Exactly solvable pieces for the spin-3/2 Heisenberg model on the stacked triangular lattice, J = (1, 1/3)

Spins 3/2 sit on the infinite stacked triangular lattice (identical layers directly above each other). Its 3D cell has one site (A), and A(1,0,0) is A shifted by (1,0,0) cells. Each cell's four bonds form two symmetry classes:
class 1, J₁ = 1: A–A(1,0,0), A–A(0,1,0), A–A(1,−1,0) (in a layer, making sheets)
class 2, J₂ = 1/3: A–A(0,0,1) (between layers, making chains)
H = Σ J Sᵢ·Sⱼ counts each bond once, with ħ = 1. Bound the ground-state energy per site, e.

Decimal bounds are rounded outwards (lower ones down, upper ones up). Gaps and percentages come from the printed numbers.

Let cₖ be the mean of ⟨S·S⟩ over class k. The classes have 3 and 1 bonds per site, so e = 3c₁ + (1/3)c₂. An operator inequality on a small piece, averaged over its symmetry copies, constrains c₁ and c₂ in any state. Minimizing e under such constraints gives a lower bound. A piece's sites are numbered as listed, and a sum of spins shares its letter with its quantum number.

Single bonds allow −15/4 ≤ c₁, c₂ ≤ 9/4, so e ≥ −25/2, with the optimum c = (−15/4, −15/4).

Stars.
(a) On the six-arm star {A, A(1,0,0), A(−1,0,0), A(0,1,0), A(0,−1,0), A(1,−1,0), A(−1,1,0)}, K = S₂+…+S₇ and T = S₁+K give S₁·K = (1/2)T(T+1) − (1/2)K(K+1) − 15/8, with minimum −15 at (K, T) = (9, 15/2) (next −27/2 at (8, 13/2), then −12 at (7, 11/2)). Its six bonds of class 1 give 6c₁ ≥ −15, which the last optimum's −45/2 violates.
(b) On the eight-arm star {A, A(1,0,0), A(−1,0,0), A(0,1,0), A(0,−1,0), A(0,0,1), A(0,0,−1), A(1,−1,0), A(−1,1,0)}, K = S₂+…+S₉ and T = S₁+K give S₁·K = (1/2)T(T+1) − (1/2)K(K+1) − 15/8, with minimum −39/2 at (K, T) = (12, 21/2) (next −18 at (11, 19/2), then −33/2 at (10, 17/2)). Its bonds 1–2, 1–3, 1–4, 1–5, 1–8, 1–9 (class 1) and 1–6, 1–7 (class 2) give 6c₁ + 2c₂ ≥ −39/2, which the last optimum's −30 violates.
By (a) and (b), e = (1/3)(6c₁) + (1/6)(6c₁ + 2c₂) ≥ −5 − 13/4 = −33/4, now at c = (−5/2, −9/4).

Simplices.
(c) On the triangle {A, A(1,0,0), A(0,1,0)}, T = S₁+S₂+S₃ gives S₁·S₂ + S₁·S₃ + S₂·S₃ = (1/2)T(T+1) − 45/8, with minimum −21/4 at T = 1/2 (next −15/4 at 3/2, then −5/4 at 5/2). Its three bonds of class 1 give 3c₁ ≥ −21/4, which the last optimum's −15/2 violates.
The new optimum also rests on a piece of an earlier kind.
(d) On the two-arm star {A, A(0,0,1), A(0,0,−1)}, K = S₂+S₃ and T = S₁+K give S₁·K = (1/2)T(T+1) − (1/2)K(K+1) − 15/8, with minimum −6 at (K, T) = (3, 3/2) (next −9/2 at (2, 1/2), then −7/2 at (3, 5/2)). Its two bonds of class 2 give 2c₂ ≥ −6, which the last optimum's −9/2 satisfies.
By (d) and (c), e = (1/6)(2c₂) + (3c₁) ≥ −1 − 21/4 = −25/4, now at c = (−7/4, −3).

Complete multipartite pieces gain nothing, as c = (−7/4, −3) still satisfies both inequalities kept for these pieces: 4c₁ ≥ −12, from equal weights on the square {A, A(1,0,0), A(0,1,0), A(1,−1,0)} (opposite corners first); and 2c₁ + 2c₂ ≥ −12, from equal weights on the square {A, A(1,0,1), A(1,0,0), A(0,0,1)} (opposite corners first).

Pieces with weighted inner bonds.
(e) On the three-triangle windmill {A, A(1,0,0), A(0,1,0), A(−1,0,0), A(−1,1,0), A(0,−1,0), A(1,−1,0)}, K = S₂+S₃, L = S₄+S₅, M = S₆+S₇, N = K+L+M and T = S₁+N give 4S₁·N + 3S₆·S₇ + 3S₄·S₅ + 3S₂·S₃ = 2T(T+1) − 2N(N+1) + (3/2)M(M+1) + (3/2)L(L+1) + (3/2)K(K+1) − 165/4, with minimum −195/4 at (K, L, M, N, T) = (1, 1, 1, 3, 3/2), (1, 1, 2, 4, 5/2), (1, 2, 2, 5, 7/2) and (2, 2, 2, 6, 9/2) (next −183/4), up to swapping like groups of sites. Its nine bonds of class 1, counted with their weights, give 33c₁ ≥ −195/4, which the last optimum's −231/4 violates.
(f) On the 9-site piece {A, A(0,0,1), A(0,0,−1), A(1,0,0), A(0,1,0), A(−1,0,0), A(−1,1,0), A(0,−1,0), A(1,−1,0)}, K = S₄+S₅, L = S₆+S₇, M = S₈+S₉, N = S₂+S₃+K+L+M and T = S₁+N give 4S₁·N + 3S₈·S₉ + 3S₆·S₇ + 3S₄·S₅ = 2T(T+1) − 2N(N+1) + (3/2)M(M+1) + (3/2)L(L+1) + (3/2)K(K+1) − 165/4, with minimum −267/4 at (K, L, M, N, T) = (1, 1, 1, 6, 9/2), (1, 1, 2, 7, 11/2), (1, 2, 2, 8, 13/2) and (2, 2, 2, 9, 15/2) (next −255/4), up to swapping like groups of sites. Its nine class-1 and two class-2 bonds, counted with their weights, give 33c₁ + 8c₂ ≥ −267/4, which the last optimum's −327/4 violates.
By (e) and (f), e = (13/264)(33c₁) + (1/24)(33c₁ + 8c₂) ≥ −845/352 − 89/32 = −57/11, now at c = (−65/44, −9/4).

Trial states give upper bounds.
Point the spins in a plane, and turn them by 120°, 240° and 180° per cell along the three axes. Then c₁ = (9/4)cos 120° and c₂ = (9/4)cos 180°, so e ≤ −33/8 = −4.125.
Put A up, reversing with each step along the second or third axis. Then 2 of 3 and 1 of 1 bonds are antiparallel, so c = (−3/4, −9/4) and e ≤ −3.
On each antiparallel bond of class 1, with i up and j down, now apply exp(−2iθ SˣᵢSʸⱼ), and write s = sin θ, u = cos θ. These gates commute, and a partner of spin S shortens a site's mean spin by u^(2S). Summing 2S over a site's partners gives m = 12. With g = uᵐ⁻¹, a gated bond's ⟨S·S⟩ is multiplied by gᵢgⱼ + s(gᵢ + gⱼ), and any other's by u^(2S) for each partner that its ends don't share:
  c₁ = (3/4)u¹² − (3/2)u²² − 3su¹¹
  c₂ = −(9/4)u²⁴
At s = 0.1, c ≈ (−0.92076, −1.99437) and e ≤ −3.4270.

Each row keeps the pieces above it, except in the last column. Gaps run from the exact fractions above to the −33/8 of the coplanar state, relative to its magnitude.
pieces added | inequalities kept for these pieces (the strongest for each left side) | e ≥ | gap | e ≥ from these and single bonds
single bonds | 4 | −12.5000 | 203% | −12.5000
stars | 6 | −8.2500 | 100% | −8.2500
simplices | 1 | −6.2500 | 52% | −6.5000
complete multipartite pieces | 2 | −6.2500 | 52% | −10.0000
pieces with weighted inner bonds | 27 | −5.1819 | 26% | −5.1819
The last column also rests on:
  for simplices, e = (1/3)c₂ + (3c₁) ≥ −5/4 − 21/4 = −13/2
  for complete multipartite pieces, e = (2/3)(4c₁) + (1/6)(2c₁ + 2c₂) ≥ −8 − 2 = −10
Of the inequalities kept in all rows together, 28 aren't printed above, as no bound in the table needs them.

So −5.1819 ≤ e ≤ −4.1250. The coplanar state, with c = (−9/8, −9/4), leaves slack 93/8 in (e) and 93/8 in (f). Multiplied by 13/264 and 1/24, that is 54% and 46% of the gap of 93/88. With e ≤ −33/8, single bonds and the lettered inequalities force −1.478 ≤ c₁ ≤ −1.041; −3.000 ≤ c₂ ≤ 0.921.

Varying J₂ alone needs no new inequality. The bound is then a broken line:
J₂ | optimal c | e ≥
0 to 8/11 | (−65/44, −9/4) | −195/44 − (9/4)J₂
8/11 to 2 | (−57/44, −3) | −171/44 − 3J₂